TM gap above band 3 of a hexagonal photonic crystal of round rods, with plane group p3

Light in the plane of an infinite crystal obeys −∇²E = (2πν)² εE, for the field perpendicular to the plane, where ν is 1 over the vacuum wavelength. The cell is spanned by two unit vectors 120° apart. With centres in fractional coordinates, ε = 12 in discs of radius 0.11 centred at (0.35, 0.05), (0.7, 0.65) and (0.95, 0.3); and ε = 1 elsewhere. Bound max ν₃(k) and min ν₄(k) over the Brillouin zone.

Bounds, including that on |k|, are rounded outwards (lower ones down, upper ones up). So are the percentages that bound gap/midgap, which come from the printed bounds on ν.

Wave vectors are listed in the reciprocal basis, so exp(2πi G·r) is periodic for integers G = (h, j), and |G|² = (4/3)[h² + hj + j²]. The discs fill f = 3×π×0.11²/(√3/2) ≈ 0.1317 of the cell. So ε has mean 2.449 and Fourier coefficients 11 × f F S, where F = 2J₁(x)/x at x = 2π|G| × radius, and S is the mean of exp(−2πi G·r) over the centres. These are the first few, with each entry calculated from unrounded values:

G | G² | x | F | S | coefficient
(1, 0) | 4/3 | 0.80 | 0.922 | 0.018 + 0.150i | 0.024 + 0.201i
(1, 1) | 4 | 1.38 | 0.779 | −0.466 − 0.799i | −0.526 − 0.902i
(2, 0) | 16/3 | 1.60 | 0.714 | −0.103 + 0.317i | −0.106 + 0.328i
(1, 2) | 28/3 | 2.11 | 0.537 | −0.301 | −0.234
(2, 1) | 28/3 | 2.11 | 0.537 | 0.420 − 0.087i | 0.327 − 0.067i
(3, 0) | 12 | 2.39 | 0.436 | 0.783 − 0.029i | 0.494 − 0.018i
(2, 2) | 16 | 2.76 | 0.305 | −0.333 + 0.634i | −0.147 + 0.280i

Write [g] for a function's matrix in the kept plane waves. Ritz's method, with [ε], gives upper bounds. By Cauchy–Schwarz, multiplication by a positive g is at least the operator that is [1/g]⁻¹ on those waves and 0 on the rest. Apply that to g = c − ε, with a constant c > 12. The omitted waves then decouple and see ε = c. So replacing [ε] by c − [1/g]⁻¹ gives lower bounds, so long as each omitted wave has |k + G|² ≥ cν².

Symmetry and time reversal leave 1/6 of the zone, a triangle with corners Γ = (0, 0), K′ = (2/3, −1/3) and K = (1/3, 1/3). There |k| ≤ 0.667, so c = (least omitted |G| − 0.667)²/0.91², rounded down, serves up to ν = 0.91. Where a coarse search puts the edges:

waves | next G² | c | ν₃ at Γ | ν₄ at M = (1/2, 0) | time
13 | 16/3 | 3.25 | ≤ 0.531, no lower bound | ≤ 0.856, no lower bound | 3 ms
43 | 52/3 | 14.7 | [0.450, 0.493] | [0.679, 0.815] | 11 ms
121 | 48 | 47.3 | [0.4847, 0.4905] | [0.7834, 0.7925] | 53 ms
349 | 388/3 | 138 | [0.48906, 0.49007] | [0.7895, 0.7912] | 0.9 s

With 349 waves, the symmetry points and corners have:

k | vacuum ν² | ν₃ | ν₄
Γ | 0, 4/3 (×6) | [0.489, 0.491] | [0.852, 0.855]
M = (1/2, 0) | 1/3 (×2), 1 (×2) | [0.468, 0.470] | [0.789, 0.792]
K′ | 4/9 (×3), 16/9 (×3) | [0.405, 0.407] | [0.805, 0.807]

The quadratic form is convex in k. So on a triangle, the top Ritz value in the centre's three lowest states is greatest at a corner, and bounds ν₃ from above. Five triangles give ν₃ ≤ 0.5120:

corners | its ν there
Γ, (1/3, −1/6), (1/6, 1/6) | 0.5120, 0.4857, 0.4857
(1/6, 1/6), (1/3, −1/6), (1/3, 1/12) | 0.4781, 0.4931, 0.4707
(1/6, 1/6), (1/3, 1/12), K | 0.4743, 0.4761, 0.4179
(1/3, −1/6), (1/2, 0), K | 0.5079, 0.4728, 0.4593
(1/3, −1/6), K′, (1/2, 0) | 0.4816, 0.4194, 0.4932

For ν₄, take the lower-bound form, replace it by its tangent in k at the centre, and add a large penalty, of rank three, on its own three lowest states there. The least eigenvalue is then at most ν₄², and concave in k, so it's least at a corner. Five triangles give ν₄ ≥ 0.7611:

corners | its ν there
Γ, (1/3, −1/6), (1/6, 1/6) | 0.8378, 0.7947, 0.7949
(1/6, 1/6), (1/3, −1/6), K | 0.8089, 0.7611, 0.7621
(1/3, −1/6), (1/2, 0), (1/3, 1/12) | 0.7956, 0.7811, 0.7887
(1/3, −1/6), K′, (1/2, 0) | 0.7979, 0.7875, 0.7655
(1/3, 1/12), (1/2, 0), K | 0.7925, 0.7738, 0.7851

Now bisect the worst cell repeatedly, each half keeping its parent's bound if that is better.

triangles | max ν₃ ≤ | min ν₄ ≥ | gap/midgap ≥ | time
1 + 1 | 0.5761 | 0.7153 | 21.5% | 0.4 s
5 + 5 | 0.5120 | 0.7611 | 39.1% | 2.7 s
20 + 20 | 0.4904 | 0.7862 | 46.3% | 11 s
80 + 80 | 0.4901 | 0.7895 | 46.7% | 44 s

So 0.4901 < ν < 0.7895 has no TM mode. Conversely ν₃ ≥ 0.48906 at Γ and ν₄ ≤ 0.7912 at M = (1/2, 0), which encloses both edges and limits the ratio to 47.2%. Before rounding, the cutoff's uncertainty in those two levels makes up nearly all of the enclosures' combined width. Those two Ritz states hold 92% and 51% of their electric energy where ε = 12.

TE modes fill this gap: band 1 runs from 0 at Γ to above 0.565 at K′ and band 2 runs from below 0.52 at M = (1/2, 0) to above 0.879 at Γ.

With 151 waves and other sizes:

radius | max ν₃ | min ν₄
0.095 | [0.524, 0.534] | [0.845, 0.855]
0.105 | [0.496, 0.504] | [0.802, 0.814]
0.115 | [0.472, 0.479] | [0.756, 0.770]
0.125 | [0.452, 0.458] | [0.711, 0.725]

Raising ε anywhere lowers every frequency, so 0.534 < ν < 0.711 stays free of TM modes even if each radius errs independently by up to 0.015.